Ground state of 6 logarithmic charges on the interval (−1, 2) beside 3 fixed charges

6 classical unit charges move on the interval (−1, 2), with the pair energy −ln|x − x′|. Each also has the energy U(x) = −5 ln|x + 1| − (1/2) ln|x| − 2 ln|x − 2|, from a charge 5 fixed at −1, a charge 1/2 fixed at 0 and a charge 2 fixed at 2. Find the lowest energy E₀, and how many charges lie on each side of 0.

Bounds, including the cost of any other n, are rounded outwards (lower ones down, upper ones up). Gaps come from the printed bounds.

With the order fixed, and the number n of charges left of 0, every term is convex, so the energy lies above its tangent plane and a stationary point is that sector's minimum. Following Stieltjes, let y = Π(x − x_i). The force on x_i from the other mobile charges is y″/(2y′), and must equal U′ = −5/(x + 1) − (1/2)/x − 2/(x − 2). So (x³ − x² − 2x)y″ + (15x² − 17x − 2)y′ vanishes at all 6 zeros of y, and is a multiple of y. The leading power fixes the factor as 120x + λ, with λ still free.

Moving 120xy to the left leaves a tridiagonal eigenvalue problem for λ:
1 ↦ −120x
x ↦ −105x² − 17x − 2
x² ↦ −88x³ − 36x² − 8x
x³ ↦ −69x⁴ − 57x³ − 18x²
x⁴ ↦ −48x⁵ − 80x⁴ − 32x³
x⁵ ↦ −25x⁶ − 105x⁵ − 50x⁴
x⁶ ↦ −132x⁶ − 72x⁵
The leading minors of λ minus this matrix, by the three-term recursion, are
λ
λ² + 17λ − 240
λ³ + 53λ² − 468λ − 8640
λ⁴ + 110λ³ + 969λ² − 62244λ − 112320
λ⁵ + 190λ⁴ + 7561λ³ − 101748λ² − 4058496λ + 10091520
λ⁶ + 295λ⁵ + 25111λ⁴ + 428157λ³ − 17067636λ² − 266664960λ + 1329177600
λ⁷ + 427λ⁶ + 62251λ⁵ + 3400809λ⁴ + 25839288λ³ − 2336446512λ² − 26565304320λ + 157286707200

The last has 7 real roots. Each gives a y with a different n, as isolating its zeros in interval arithmetic shows, so every sector is covered. Σx and E use the unrounded zeros.
λ | Σx | zeros | n | E, at least
−176.717 | −1.789 | −0.674, −0.497, −0.332, −0.189, −0.08, −0.016 | 6 | 28.1877
−127.803 | 0.168 | −0.624, −0.426, −0.248, −0.107, −0.021, 1.595 | 5 | 13.0658
−84.628 | 1.895 | −0.563, −0.339, −0.152, −0.031, 1.283, 1.697 | 4 | 2.1880
−47.575 | 3.377 | −0.486, −0.233, −0.051, 0.978, 1.42, 1.749 | 3 | −5.0027
−17.395 | 4.584 | −0.39, −0.103, 0.681, 1.125, 1.493, 1.778 | 2 | −9.0170
4.372 | 5.455 | −0.272, 0.387, 0.811, 1.2, 1.534, 1.795 | 1 | −10.453455
22.746 | 6.19 | 0.158, 0.515, 0.894, 1.252, 1.563, 1.808 | 0 | −9.8720
Each sector attains its E, so −10.453455 ≤ E₀ ≤ −10.453454, with n = 1. Any other n costs at least 0.58 more. For n = 1, y ≈ x⁶ − 5.455x⁵ + 10.93x⁴ − 9.411x³ + 2.589x² + 0.6178x − 0.2827.

Cluster bounds, for comparison. Averaging over all subsets of m charges, E is 30/(m(m − 1)) times the mean energy of a subset in the weaker field tU, with t = (m − 1)/5. The same equation gives a subset's minimum. The last column is the gap per pair, relative to the unit coupling.
m | t | best positions | minimum | factor | lower bound | gap
2 | 1/5 | 0.362, 1.667 | −1.26315 | 15 | −18.948 | 57%
3 | 2/5 | 0.259, 1.075, 1.736 | −2.87657 | 5 | −14.383 | 26%
4 | 3/5 | −0.25, 0.651, 1.28, 1.75 | −5.01022 | 5/2 | −12.526 | 14%
5 | 4/5 | −0.263, 0.488, 0.999, 1.44, 1.777 | −7.55606 | 3/2 | −11.335 | 5.9%